The hyperfine ground state of a colour centre with 24 nuclei

A spin 1/2, S₁, has H = Σ A S₁·I (model values, MHz) with 1 × ¹⁵N (I = 1/2, A = 60), 3 × ¹³C (I = 1/2, A = 20), 6 × ¹³C (I = 1/2, A = 12), 1 × ¹³C (I = 1/2, A = 10), 1 × ¹³C (I = 1/2, A = 6), 6 × ¹³C (I = 1/2, A = 5) and 6 × ¹³C (I = 1/2, A = −30). Bound the lowest energy E₀.

Bounds are rounded outwards (lower ones down, upper ones up), term by term in the sums for δ and for the coupled state. Errors come from the printed bounds.

E₀ is at least the sum of the minima of H's parts, and for spins a ≤ b a dot product lies between −a(b+1) and ab. Nucleus by nucleus, E₀ ≥ −60×(1/2)×(1/2 + 1) − 3×20×(1/2)×(1/2 + 1) − 6×12×(1/2)×(1/2 + 1) − 10×(1/2)×(1/2 + 1) − 6×(1/2)×(1/2 + 1) − 6×5×(1/2)×(1/2 + 1) − 6×30×(1/2)×(1/2) = −223.5.

Call the groups' total spins S₂ to S₈. A star of bonds has no sign problem, so by Perron–Frobenius the ground state has each at its largest size, K = 1/2 for S₂, 3×1/2 = 3/2 for S₃, 6×1/2 = 3 for S₄, 1/2 for S₅, 1/2 for S₆, 6×1/2 = 3 for S₇ and 6×1/2 = 3 for S₈. Lieb–Mattis gives its total spin, S = |1/2 + 3/2 + 3 + 1/2 + 1/2 + 3 − 3 − 1/2| = 11/2. The collinear state gives E₀ ≤ −(1/2)×(60×1/2 + 20×3/2 + 12×3 + 10×1/2 + 6×1/2 + 5×3 + 30×3) = −104.5, and group by group E₀ ≥ −60×(1/2)×(1/2 + 1) − 20×(1/2)×(3/2 + 1) − 12×(1/2)×(3 + 1) − 10×(1/2)×(1/2 + 1) − 6×(1/2)×(1/2 + 1) − 5×(1/2)×(3 + 1) − 30×(1/2)×3 = −161.

Slice the couplings into nested layers, each with one coupling to a sum of spins S(…):
  40 S₁·S₂ ≥ −40×(1/2)×(1/2 + 1) = −30
  8 S₁·S(2,3) ≥ −8×(1/2)×(2 + 1) = −12
  2 S₁·S(2,3,4) ≥ −2×(1/2)×(5 + 1) = −6
  4 S₁·S(2,3,4,5) ≥ −4×(1/2)×(11/2 + 1) = −13
  S₁·S(2…6) ≥ −1×(1/2)×(6 + 1) = −3.5
  5 S₁·S(2…7) ≥ −5×(1/2)×(9 + 1) = −25
  −30 S₁·S₈ ≥ −30×(1/2)×3 = −45
So E₀ ≥ −134.5.

The negative couplings give at least −45, and the positive ones can be treated better. For spin 1/2 and A > 0 the ground state has every group up and the central spin down, mixed with single flip-flops. Its energy is −ΣAK/2 − δ, where the secular equation reads δ = Σ A²K/(2ΣAK + 2δ − A). Here 2ΣAK = 238 and A²K = 60²×1/2 = 1800, 20²×3/2 = 600, 12²×3 = 432, 10²×1/2 = 50, 6²×1/2 = 18, 5²×3 = 75. The right side falls with δ, so upper and lower bounds alternate, starting from half the largest A:
  δ ≤ 30 gives δ ≥ 1800/238 + 600/278 + 432/286 + 50/288 + 18/292 + 75/293 ≥ 7.56 + 2.15 + 1.51 + 0.17 + 0.06 + 0.25 = 11.7
  δ ≥ 11.7 gives δ ≤ 1800/201.4 + 600/241.4 + 432/249.4 + 50/251.4 + 18/255.4 + 75/256.4 ≤ 8.94 + 2.49 + 1.74 + 0.2 + 0.08 + 0.3 = 13.75
  δ ≤ 13.75 gives δ ≥ 1800/205.5 + 600/245.5 + 432/253.5 + 50/255.5 + 18/259.5 + 75/260.5 ≥ 8.759 + 2.443 + 1.704 + 0.195 + 0.069 + 0.287 = 13.457
  δ ≥ 13.457 gives δ ≤ 1800/204.914 + 600/244.914 + 432/252.914 + 50/254.914 + 18/258.914 + 75/259.914 ≤ 8.785 + 2.45 + 1.709 + 0.197 + 0.07 + 0.289 = 13.5
So E₀ ≥ −45 − (238/4 + 13.5) = −118.

From above, couple spins of sizes a and b to c (a ⊗ b → c), step by step. In a coupled state Sᵢ acts as gᵢS(X) (projection theorem), with g = 1 at first. Joining X to Y adds the energy G times the product S(X)·S(Y), where G = Σ A gᵢgⱼ over the bonds between them:
  Align S(1,8) to 7/2: g = 1/7 for spin 1/2 and 6/7 for spin 3, inner bonds −30×1.5 = −45.
  Align S(3…7) to 17/2: g = 1/17 for spin 1/2, 3/17 for spin 3/2 and 6/17 for spin 3.
  S(1,8) with S₂, 7/2 ⊗ 1/2 → 3: product (12 − 15.75 − 0.75)/2 = −2.25, G = 60×(1/7) = 60/7, energy −135/7; g scales by (15.75 − 2.25)/12 = 9/8 and −1/8.
  S(1,2,8) with S(3…7), 3 ⊗ 17/2 → 11/2: product (35.75 − 12 − 80.75)/2 = −28.5, G = 20×(9/56)×(3/17) + 12×(9/56)×(6/17) + 10×(1/17)×(9/56) + 6×(1/17)×(9/56) + 5×(9/56)×(6/17) = 801/476, energy < −47.959.
So E₀ ≤ −45 − 135/7 − 47.959 < −112.24, with S = 11/2.

Diagonalizing 861 states certifies −115.49 ≤ E₀ ≤ −115.48 MHz. Measured from the upper end, and relative to the 10.98 that it gains below the collinear state, the errors are 984% for nuclei, 415% for groups, 173% for layers, 23% for δ and 30% for the coupled state. At total Sᶻ = 11/2, ⟨Sᶻ⟩ ≈ −0.389 for S₁, 0.393 for S₂, 1.327 for S₃, 2.773 for S₄, 0.469 for S₅, 0.483 for S₆, 2.922 for S₇ and −2.477 for S₈, which add up to it apart from rounding.